Casimir bounds for Cu₁₂Mn₂ as a hexacapped hexagonal bipyramid

Sites 1…12 are Cu²⁺ (s = 1/2); sites 13, 14 are Mn²⁺ (s = 5/2). H = Σ J Sᵢ·Sⱼ over 36 bonds (model values, cm⁻¹):
J = 60 on 1–2, 1–6, 1–7, 2–3, 2–8, 3–4, 3–9, 4–5, 4–10, 5–6, 5–11, 6–12
J = 30 on 1–12, 2–7, 3–8, 4–9, 5–10, 6–11
J = 20 on 1–13, 1–14, 2–13, 2–14, 3–13, 3–14, 4–13, 4–14, 5–13, 5–14, 6–13, 6–14
J = 10 on 7–13, 8–14, 9–13, 10–14, 11–13, 12–14
Bound E₀, the lowest of its 147,456 energies, by splitting H into solvable pieces.

Bounds, including those in the coupled state's steps, are rounded outwards (lower ones down, upper ones up). Gaps, the slack and its shares come from the printed numbers.

If H is a sum of pieces, E₀ is at least the sum of their lowest eigenvalues. S(A) sums the spins on the sites A, so S(A)² = Σ s(s+1) + 2Σ Sᵢ·Sⱼ. Two such spins of sizes a and b, coupled to c (written a ⊗ b → c), have S(A)·S(B) = [c(c+1) − a(a+1) − b(b+1)]/2. Images are under the 6 symmetries generated by (1 2 3 4 5 6)(7 8 9 10 11 12)(13 14).

Minimizing each bond, E₀ ≥ −12×60×(1/2)×(1/2 + 1) − 6×30×(1/2)×(1/2 + 1) − 12×20×(1/2)×(5/2 + 1) − 6×10×(1/2)×(5/2 + 1) = −1200. That would need S₁·S(2,6,7,12,13,14) = −4×0.75 − 2×1.75 = −6.5, below its minimum −4.

A star is a site with some of its neighbours. A linear program shares the couplings among stars:
  20 S₁·S(2,6,7,14) ≥ −20×(1/2)×(4 + 1) = −50 [6 images]
  10 S₁·S(2,6,7) ≥ −10×(1/2)×(3/2 + 1) = −12.5; likewise S₂·S(1,3,8), S₃·S(2,4,9), S₄·S(3,5,10), S₅·S(4,6,11) and S₆·S(1,5,12)
  20 S₁·S(7,12,13) ≥ −20×(1/2)×(7/2 + 1) = −45 [6 images]
  10 S₇·S(1,2,13) ≥ −10×(1/2)×(7/2 + 1) = −22.5 [6 images]
Pairs in several pieces get their full J: 2×20 + 2×10 = 60 on 1–2, 1–7; 20 + 10 = 30 on 1–12 (and pairs equivalent by symmetry). So E₀ ≥ −6×50 − 6×12.5 − 6×45 − 6×22.5 = −780. No weights do better: ⟨Sᵢ·Sⱼ⟩ = −0.25 on 1–2, 1–12; −0.75 on 1–7; −1.25 on 1–13, 1–14, 7–13 (and images) obeys all such inequalities at this energy. But it makes S(1,2,7)² = 2.25 + 2×(−2×0.25 − 0.75) = −0.25, below its minimum 0.75.

Adding triangles and tetrahedra:
  10 S₁·S(2,6,7,14) ≥ −10×(1/2)×(4 + 1) = −25 [6 images]
  10 S₁·S(2,7,13,14) ≥ −10×(1/2)×(6 + 1) = −35 [6 images]
  15 S(1,2,7)² ≥ 15×(1/2)×(3/2) = 11.25; likewise S(1,6,12)², S(2,3,8)², S(3,4,9)², S(4,5,10)² and S(5,6,11)²
  5 S(1,7,13)² ≥ 5×(3/2)×(5/2) = 18.75; likewise S(2,8,14)², S(3,9,13)², S(4,10,14)², S(5,11,13)² and S(6,12,14)²
Pairs in several pieces get their full J: 30 + 3×10 = 60 on 1–2, 1–7; 2×10 = 20 on 1–13, 1–14 (and pairs equivalent by symmetry). Subtract the squares' s(s+1) terms, 330×0.75 + 30×8.75 = 510. So E₀ ≥ −6×25 − 6×35 + 6×11.25 + 6×18.75 − 510 = −690. Bicliques such as S(13,14)·S(1…6) gain nothing.

S(A)², S(B)² and S(A)·S(B) commute, so mixed pieces are solvable too, bonded or not:
  10 S₁·S(2,6,7,12,14) + (5/7) S(2,6,7,12,14)² is least at 1/2 ⊗ 7/2 → 3: 10×(−9/4) + (5/7)×(63/4) = −45/4 [6 images]
  (30/7) S(1,2)·S(7,8,13,14) + 15 S(1,2)² is least at 1 ⊗ 6 → 5: (30/7)×(−7) + 15×2 = 0 [6 images]
  −(10/7) S(1,7)·S(2,3,8) + (5/14) S(1,7)² + (25/7) S(2,3,8)² is least at 1 ⊗ 1/2 → 3/2: −(10/7)×(1/2) + (5/14)×2 + (25/7)×(3/4) = 75/28 [6 images]
  (60/7) S(1,7)·S(2,13) + 15 S(1,7)² + (5/7) S(2,13)² is least at 1 ⊗ 3 → 2: (60/7)×(−4) + 15×2 + (5/7)×12 = 30/7 [6 images]
  −(30/7) S₁·S(2,8) + (15/14) S(2,8)² is least at 1/2 ⊗ 1 → 3/2: −(30/7)×(1/2) + (15/14)×2 = 0 [6 images]
  −(10/7) S₇·S₁₄ ≥ −(10/7)×(1/2)×(5/2) = −25/14; likewise S₈·S₁₃, S₉·S₁₄, S₁₀·S₁₃, S₁₁·S₁₄ and S₁₂·S₁₃
Pairs in several pieces get their full J: 30 + 2×10 + 60/7 + 50/7 − 10/7 − 30/7 = 60 on 1–2; 10/7 − 10/7 = 0 on 1–3, 1–11, 7–8, 7–14; 30 + 10 + 50/7 + 2×30/7 + 15/7 + 10/7 + 5/7 = 60 on 1–7; 30/7 + 10/7 − 10/7 − 30/7 = 0 on 1–8; 10 + 60/7 + 50/7 + 30/7 + 10/7 − 10/7 = 30 on 1–12; 60/7 + 2×30/7 + 2×10/7 = 20 on 1–13; 10 + 2×30/7 + 10/7 = 20 on 1–14; 60/7 + 10/7 = 10 on 7–13 (and pairs equivalent by symmetry). Subtract the squares' s(s+1) terms, (3240/7)×(3/4) + (60/7)×(35/4) = 2955/7. So E₀ ≥ −6×45/4 + 6×75/28 + 6×30/7 − 6×25/14 − 2955/7 = −3210/7.

Any state's mean energy bounds E₀ from above. A collinear state with 7…14 down frustrates 1–2, 1–6, 2–3, 3–4, 4–5, 5–6, 7–13, 8–14, 9–13, 10–14, 11–13, 12–14 and gives −12×25 − 6×15 − 6×7.5 + 6×12.5 + 6×15 = −270. In a coupled state Sᵢ acts as gᵢS(A) (projection theorem), with g = 1 at first. Joining A to B adds the energy K times the product S(A)·S(B), where K = Σ J gᵢgⱼ over the bonds between them:
  Align S(4,11) to 1: g = 1/2.
  Align S(13,14) to 5: g = 1/2.
  S₆ with S₁₂, 1/2 ⊗ 1/2 → 0: product (0 − 0.75 − 0.75)/2 = −0.75, K = 60, energy −45.
  S₅ with S(13,14), 1/2 ⊗ 5 → 9/2: product (24.75 − 0.75 − 30)/2 = −3, K = 2×20×(1/2) = 20, energy −60; g scales by (0.75 − 3)/24.75 = −1/11 and 12/11.
  S(5,13,14) with S₇, 9/2 ⊗ 1/2 → 5: product (30 − 24.75 − 0.75)/2 = 2.25, K = 10×(6/11) = 60/11, energy 135/11; g scales by (24.75 + 2.25)/30 = 9/10 and 1/10.
  S₁ with S(5,7,13,14), 1/2 ⊗ 5 → 9/2: product (24.75 − 0.75 − 30)/2 = −3, K = 60×(1/10) + 2×20×(27/55) = 282/11, energy −846/11; g scales by (0.75 − 3)/24.75 = −1/11 and 12/11.
  S(4,11) with S₁₀, 1 ⊗ 1/2 → 1/2: product (0.75 − 2 − 0.75)/2 = −1, K = 60×(1/2) = 30, energy −30; g scales by (2 − 1)/0.75 = 4/3 and −1/3.
  S(1,5,7,13,14) with S(4,10,11), 9/2 ⊗ 1/2 → 4: product (20 − 24.75 − 0.75)/2 = −2.75, K = 2×60×(−54/605)×(2/3) + 30×(−1/3)×(−54/605) + 2×20×(324/605)×(2/3) + 10×(324/605)×(2/3) + 10×(−1/3)×(324/605) = 108/11, energy −27; g scales by (24.75 − 2.75)/20 = 11/10 and −1/10.
  S(1,4,5,7,10,11,13,14) with S₈, 4 ⊗ 1/2 → 9/2: product (24.75 − 20 − 0.75)/2 = 2, K = 10×(162/275) = 324/55, energy 648/55; g scales by (20 + 2)/24.75 = 8/9 and 1/9.
  S(1,4,5,7,8,10,11,13,14) with S₂, 9/2 ⊗ 1/2 → 4: product (20 − 24.75 − 0.75)/2 = −2.75, K = 60×(−4/45) + 30×(8/75) + 60×(1/9) + 2×20×(144/275) = 4204/165, energy −1051/15; g scales by (24.75 − 2.75)/20 = 11/10 and −1/10.
  S(1,2,4,5,7,8,10,11,13,14) with S₉, 4 ⊗ 1/2 → 9/2: product (24.75 − 20 − 0.75)/2 = 2, K = 30×(−44/675) + 10×(72/125) = 856/225, energy 1712/225; g scales by (20 + 2)/24.75 = 8/9 and 1/9.
  S(1,2,4,5,7…11,13,14) with S₃, 9/2 ⊗ 1/2 → 4: product (20 − 24.75 − 0.75)/2 = −2.75, K = 60×(−4/45) + 60×(−352/6075) + 30×(44/405) + 60×(1/9) + 2×20×(64/125) > 21.5960, energy < −59.389.
So E₀ ≤ −45 − 60 + 135/11 − 846/11 − 30 − 27 + 648/55 − 1051/15 + 1712/225 − 59.389 < −336.70, with S = 4 carried by S(1…5,7…11,13,14).

method | certified E₀ | relative gap to −386.37
36 bonds | ≥ −1200.00 | 211%
+ 1370 stars | ≥ −780.00 | 102%
+ 36 triangles and tetrahedra | ≥ −690.00 | 79%
+ 129 bicliques | ≥ −690.00 | 79%
36 pieces as above | ≥ −458.58 | 19%
best mixed pieces found on pairs, ≤ 6 connected sites, stars or bicliques (0.3 s) | ≥ −454.29 | 18%
SDP, ⟨O†O⟩ ≥ 0 for O linear in the spins (17 moments, <0.1 s) | ≥ −613.76 | 59%
SDP, O quadratic (555 moments, 1 s) | ≥ −391.88 | 1.4%
collinear | ≤ −270.00 | 30%
coupled | ≤ −336.70 | 13%
matrix-product state (78 multiplets kept, S = 5, 2 s) | ≤ −386.37 | 0

Uncertified ⟨Sᵢ·Sⱼ⟩, averaged over images, in the matrix-product state (coupled state in brackets): 0.11 (0.14) on 1–2, −0.56 (−0.33) on 1–7, −0.14 (−0.13) on 1–12, −1.01 (−1.13) on 1–13, −1.12 (−1.13) on 1–14, 0.94 (0.51) on 7–13. The last split's slack, −386.37 + 458.58 = 72.21, divides among its pieces by how far their means in that state (from unrounded correlations) exceed their minima:
piece | mean | minimum | share with images
(60/7) S(1,7)·S(2,13) + 15 S(1,7)² + (5/7) S(2,13)² | 10.0 | 30/7 | 47%
10 S₁·S(2,6,7,12,14) + (5/7) S(2,6,7,12,14)² | −8.66 | −11.25 | 22%
(30/7) S(1,2)·S(7,8,13,14) + 15 S(1,2)² | 1.84 | 0 | 15%
−(10/7) S(1,7)·S(2,3,8) + (5/14) S(1,7)² + (25/7) S(2,3,8)² | 3.94 | 75/28 | 10%
−(10/7) S₇·S₁₄ | −1.40 | −25/14 | 3%
−(30/7) S₁·S(2,8) + (15/14) S(2,8)² | 0.24 | 0 | 2%
Rounding makes the shares total 99%.